Sharing out the kinetic energy in H₁₀⁹⁺ as an octagonal umbrella

Nucleus 1 (charge 1) is at (0,0,0); nuclei 2–9 (charge 1) are at height z = −0.6, 1.3 from the z axis, at azimuths 0°, 45°, …, 315°; nucleus 10 (charge 1) is at (0,0,0.6). They are held fixed. An electron in ℝ³, at distances r₁, …, r₁₀ from them, has H = −½Δ − 1/r₁ − … − 1/r₁₀ in atomic units. How well do fragments of fewer than 10 nuclei bound its ground energy E from below?

Bounds are rounded outwards (lower ones down, upper ones up). Gaps, and the percentages of them closed, come from the printed bounds.

The point group C₈v makes the sites within {2–9} equivalent. The distances are
site | to 1 | to 2–9 | to 10
1 | – | 1.43 (×8) | 0.6
2 | 1.43 | 0.995 (×2), 1.84 (×2), 2.40 (×2), 2.6 | 1.77
10 | 0.6 | 1.77 (×8) | –

If H is an average of Hamiltonians with charges on fewer sites, E is at least the average of their ground energies, since H's ground state is a trial state for each of these fragments. If each fragment's weight is shared among its images under C₈v, it's enough to match the total charges 1 on {1}, 8 on {2–9} and 1 on {10}. Single atoms do best with charge 10 each and the weights 1/10, 4/5 and 1/10, which gives E ≥ −50. For more sites, a search with linear programs picks weights, and charges in steps of 0.5. Beyond pairs it skips some sets of sites, favouring the most spread out. Pairs are certified in spheroidal coordinates, larger fragments by Birman–Schwinger.

With nearest-neighbour pairs:
−½Δ − 5/r₁ − 5/r₁₀ (sites 0.6 apart) ≥ −22.78, weight 1/5
−½Δ − 5/r₂ − 5/r₃ (sites 0.995 apart) ≥ −18.15, weight 4/5
The charges add up: (1/5)(5) = 1 on {1}; (4/5)(10) = 8 on {2–9}; (1/5)(5) = 1 on {10}. So E ≥ −(1/5)(22.78) − (4/5)(18.15) ≥ −19.08.

With all pairs:
−½Δ − 5/r₁ − 5/r₂ (sites 1.43 apart) ≥ −16.12, weight 1/5
−½Δ − 5/r₂ − 5/r₆ (sites 2.6 apart) ≥ −14.43, weight 3/5
−½Δ − 5/r₂ − 5/r₁₀ (sites 1.77 apart) ≥ −15.36, weight 1/5
The charges add up: (1/5)(5) = 1 on {1}; (1/5)(5) + (3/5)(10) + (1/5)(5) = 8 on {2–9}; (1/5)(5) = 1 on {10}. So E ≥ −(1/5)(16.12) − (3/5)(14.43) − (1/5)(15.36) ≥ −14.96.

With triples:
−½Δ − 3/r₁ − 3.5/r₂ − 3.5/r₆ (sites 1.43, 1.43, 2.6 apart) ≥ −9.94, weight 1/3
−½Δ − 3/r₂ − 3/r₄ − 3/r₇ (sites 1.84, 2.40, 2.40 apart) ≥ −7.60, weight 2/9
−½Δ − 3.5/r₂ − 3.5/r₄ − 3.5/r₇ ≥ −9.67, weight 10/63
−½Δ − 3.5/r₂ − 3.5/r₆ − 3.5/r₁₀ (sites 2.6, 1.77, 1.77 apart) ≥ −10.19, weight 2/7
The charges add up: (1/3)(3) = 1 on {1}; (1/3)(7) + (2/9)(9) + (10/63)(10.5) + (2/7)(7) = 8 on {2–9}; (2/7)(3.5) = 1 on {10}. So E ≥ −(1/3)(9.94) − (2/9)(7.60) − (10/63)(9.67) − (2/7)(10.19) ≥ −9.45.

With quadruples:
−½Δ − 2/r₁ − 2.5/r₂ − 2.5/r₄ − 2.5/r₇ (sites 1.43, 1.43, 1.43, 1.84, 2.40, 2.40 apart) ≥ −7.73, weight 6/17
−½Δ − 2.5/r₁ − 3/r₂ − 3/r₄ − 3/r₇ ≥ −9.94, weight 2/17
−½Δ − 2.5/r₂ − 2.5/r₄ − 2.5/r₆ − 2.5/r₈ (sites 1.84, 2.6, 1.84, 1.84, 2.6, 1.84 apart) ≥ −7.32, weight 11/85
−½Δ − 2.5/r₂ − 2.5/r₄ − 2.5/r₇ − 2.5/r₁₀ (sites 1.84, 2.40, 1.77, 2.40, 1.77, 1.77 apart) ≥ −7.73, weight 2/5
The charges add up: (6/17)(2) + (2/17)(2.5) = 1 on {1}; (6/17)(7.5) + (2/17)(9) + (11/85)(10) + (2/5)(7.5) = 8 on {2–9}; (2/5)(2.5) = 1 on {10}. So E ≥ −(6/17)(7.73) − (2/17)(9.94) − (11/85)(7.32) − (2/5)(7.73) ≥ −7.94.

All 10 nuclei together, with 16 Sturmian shells each, give −7.2079 ≤ E ≤ −7.2056 in 3.6 s. Gaps are measured from −7.2056.
fragments | site sets tried | lower | gap/(−E) | previous gap closed | added time
atoms | 3 | −50 | 594% | – | –
nearest-neighbour pairs | 2 | −19.08 | 165% | 72% | 0.1 s
all pairs | 7 | −14.96 | 108% | 35% | 0.3 s
triples | 8 | −9.45 | 31% | 71% | 17 s
quadruples | 8 | −7.94 | 10% | 67% | 19 s

By weight, the chosen pairs are 2.20 apart, against 1.74 over all 45 pairs. Searching again without one pair and its equivalents takes −14.96 to −16.10 for {2,10}, −16.08 for {1,2} and −15.05 for {2,6}. The pair bound lets each fragment choose its own state, with these uncertified moments:
state | ⟨−½Δ⟩ | ⟨1/r⟩ at 1 | ⟨1/r⟩ at 2–9 | ⟨1/r⟩ at 10
{1,2}, charges 5, 5 | 11.9 | 2.81 | 2.81 | –
{2,6}, charges 5, 5 | 12.5 | – | 2.69 | –
{2,10}, charges 5, 5 | 12.3 | – | 2.77 | 2.77
all 10 | 1.3 | 1.46 | 0.748 | 1.06
On average they pay 12.3 of kinetic energy for 27.3 of attraction, where the real state pays 1.3 for 8.5.

The nuclei repel by at least 29.03, so the −19.08 from nearest-neighbour pairs, unlike the atoms' bound, puts this geometry above −0.5, the energy of hydrogen and 9 distant bare nuclei.